The order of the levels of a one-electron model of Br

In the continuum in three dimensions, H = −½∇² + V(r) in atomic units, with V(r) = −(1 + 34/(1 + 3.1(e^(1.4r) − 1)))/r. The parameters are round model values. A level's label starts with its number of radial nodes plus ℓ + 1. In what order do the bound levels come, as 35 spin-½ particles fill them, and how short a proof does each step have?

Bounds are rounded outwards (lower ones down, upper ones up), and each staircase's heights away from the curve that it bounds, sometimes with an extra margin. Gaps between levels come from the printed numbers.

At a fixed energy ε, w = √r times the radial function obeys w″ = Qw in the variable ln r, with Q = (ℓ + ½)² + 2r²(V − ε). By Sturm's theorem its zeros count the sector's levels below ε, and raising Q can only remove zeros. So a staircase above Q can prove that one level is below ε, and a staircase below Q that the next is above. The table lists consecutive levels from a validated integration, leaving out the deepest, with the running number of states. It then gives the gap to the next level, between the middles of their intervals and relative to the lower one's binding energy, a separating ε, and the fewest steps found for the two staircases, with at most 60 each and round radii.

level | E between | states | gap | ε | steps
2s | −62.07 and −62.06 | 4 | 9.4% | – | none found
2p | −56.23 and −56.22 | 10 | 84% | −33 | 7 + 6
3s | −8.899 and −8.898 | 12 | 24% | – | none found
3p | −6.789 and −6.788 | 18 | 58% | −4.1 | 16 + 10
3d | −2.880 and −2.879 | 28 | 72% | −1.8 | 13 + 17
4s | −0.7943 and −0.7942 | 30 | 54% | −0.5 | 36 + 42
4p | −0.3675 and −0.3674 | 36 | 66% | −0.2 | 21 + 18
5s | −0.1259 and −0.1258 | 38 | 34% | – | none found
5p | −0.08284 and −0.08283 | 44 | 30% | – | none found
4d | −0.05813 and −0.05812 | 54 | – | – | –
In this model the 35 particles leave one place free in 4p.

Two of these pairs of staircases are written out below. On a step of height ±k², let a be k times its length in ln r. Then y = w′/w becomes k(y + k tanh a)/(k + y tanh a) for +k², and k(y − k tan a)/(k + y tan a) for −k². A finite first step starts w at y = k, and the last step adds a zero if it's entered with y < −k. A wall is an infinitely high step, which starts w at zero or ends the count. Each row gives the radius where a step ends, its height (proved in interval arithmetic), a, the new y and the zeros so far. The proof itself uses unrounded a and y.

For 3p < −4.1, Q = 2.25 − 2r + 8.2r² − 680r/(31e^(1.4r) − 21), and a staircase above Q must give at least two zeros:
r | height | a | y | zeros
0.0215 | 2.26 | – | 1.503 | 0
0.036 | 0.88 | 0.4835 | 1.119 | 0
0.048 | 0.08 | 0.08137 | 0.8644 | 0
0.061 | −0.51 | 0.1712 | 0.6128 | 0
0.075 | −1.09 | 0.2157 | 0.3402 | 0
0.092 | −1.65 | 0.2624 | −0.004485 | 0
0.11 | −2.25 | 0.2680 | −0.4168 | 0
0.135 | −2.8 | 0.3427 | −1.113 | 0
0.255 | −3.45 | 1.181 | 12.27 | 1
0.46 | −5.16 | 1.340 | 0.1083 | 1
0.57 | −4.32 | 0.4456 | −0.8631 | 1
0.68 | −3.11 | 0.3112 | −1.698 | 1
0.83 | −0.98 | 0.1973 | −2.884 | 1
1.05 | 2.92 | 0.4018 | −6.268 | 1
1.75 | 20.35 | 2.304 | 5.098 | 2
∞ | wall | – | – | 2

For 3d > −4.1, Q = 6.25 − 2r + 8.2r² − 680r/(31e^(1.4r) − 21), and a staircase below Q must give no zeros:
r | height | a | y | zeros
0.094 | 1.68 | – | 1.296 | 0
0.14 | 0.43 | 0.2612 | 0.9726 | 0
0.18 | −0.33 | 0.1444 | 0.7135 | 0
0.23 | −0.96 | 0.2402 | 0.4019 | 0
0.5 | −1.49 | 0.9479 | −0.8897 | 0
0.6 | −0.91 | 0.1739 | −1.265 | 0
0.74 | −0.03 | 0.03632 | −1.730 | 0
0.95 | 1.67 | 0.3228 | −2.278 | 0
1.6 | 5.03 | 1.169 | −2.636 | 0
∞ | 20.01 | – | k ≈ 4.473 | 0

For 3d < −1.8, Q = 6.25 − 2r + 3.6r² − 680r/(31e^(1.4r) − 21), and a staircase above Q must give at least one zero:
r | height | a | y | zeros
0.084 | 6.26 | – | 2.502 | 0
0.135 | 1.99 | 0.6693 | 1.633 | 0
0.18 | 0.47 | 0.1972 | 1.207 | 0
0.225 | −0.47 | 0.1530 | 0.8661 | 0
0.27 | −1.14 | 0.1947 | 0.5652 | 0
0.33 | −1.6 | 0.2538 | 0.2124 | 0
0.53 | −1.97 | 0.6650 | −0.7939 | 0
0.66 | −1.36 | 0.2558 | −1.337 | 0
0.8 | −0.39 | 0.1201 | −1.905 | 0
0.99 | 1.27 | 0.2401 | −2.724 | 0
1.3 | 4.55 | 0.5811 | −4.847 | 0
2.3 | 18.63 | 2.463 | 5.553 | 1
∞ | wall | – | – | 1

For 4s > −1.8, Q = 0.25 − 2r + 3.6r² − 680r/(31e^(1.4r) − 21), and a staircase below Q must give at most three zeros:
r | height | a | y | zeros
0.0017 | 0.13 | – | 0.3606 | 0
0.0039 | −0.02 | 0.1174 | 0.2644 | 0
0.0066 | −0.2 | 0.2353 | 0.1377 | 0
0.0097 | −0.41 | 0.2466 | −0.02230 | 0
0.0135 | −0.65 | 0.2665 | −0.2442 | 0
0.0185 | −0.95 | 0.3071 | −0.6011 | 0
0.0255 | −1.36 | 0.3742 | −1.328 | 0
0.036 | −1.93 | 0.4791 | −4.071 | 0
0.082 | −3.94 | 1.634 | 0.8170 | 1
0.11 | −4.87 | 0.6483 | −0.6674 | 1
0.15 | −5.89 | 0.7527 | −3.961 | 1
0.79 | −8.16 | 4.746 | 1.918 | 3
1 | −6.48 | 0.6001 | 0.1162 | 3
1.2 | −4.65 | 0.3932 | −0.7611 | 3
1.45 | −2.59 | 0.3046 | −1.488 | 3
1.9 | 0.33 | 0.1553 | −2.329 | 3
∞ | 6.38 | – | k ≈ 2.526 | 3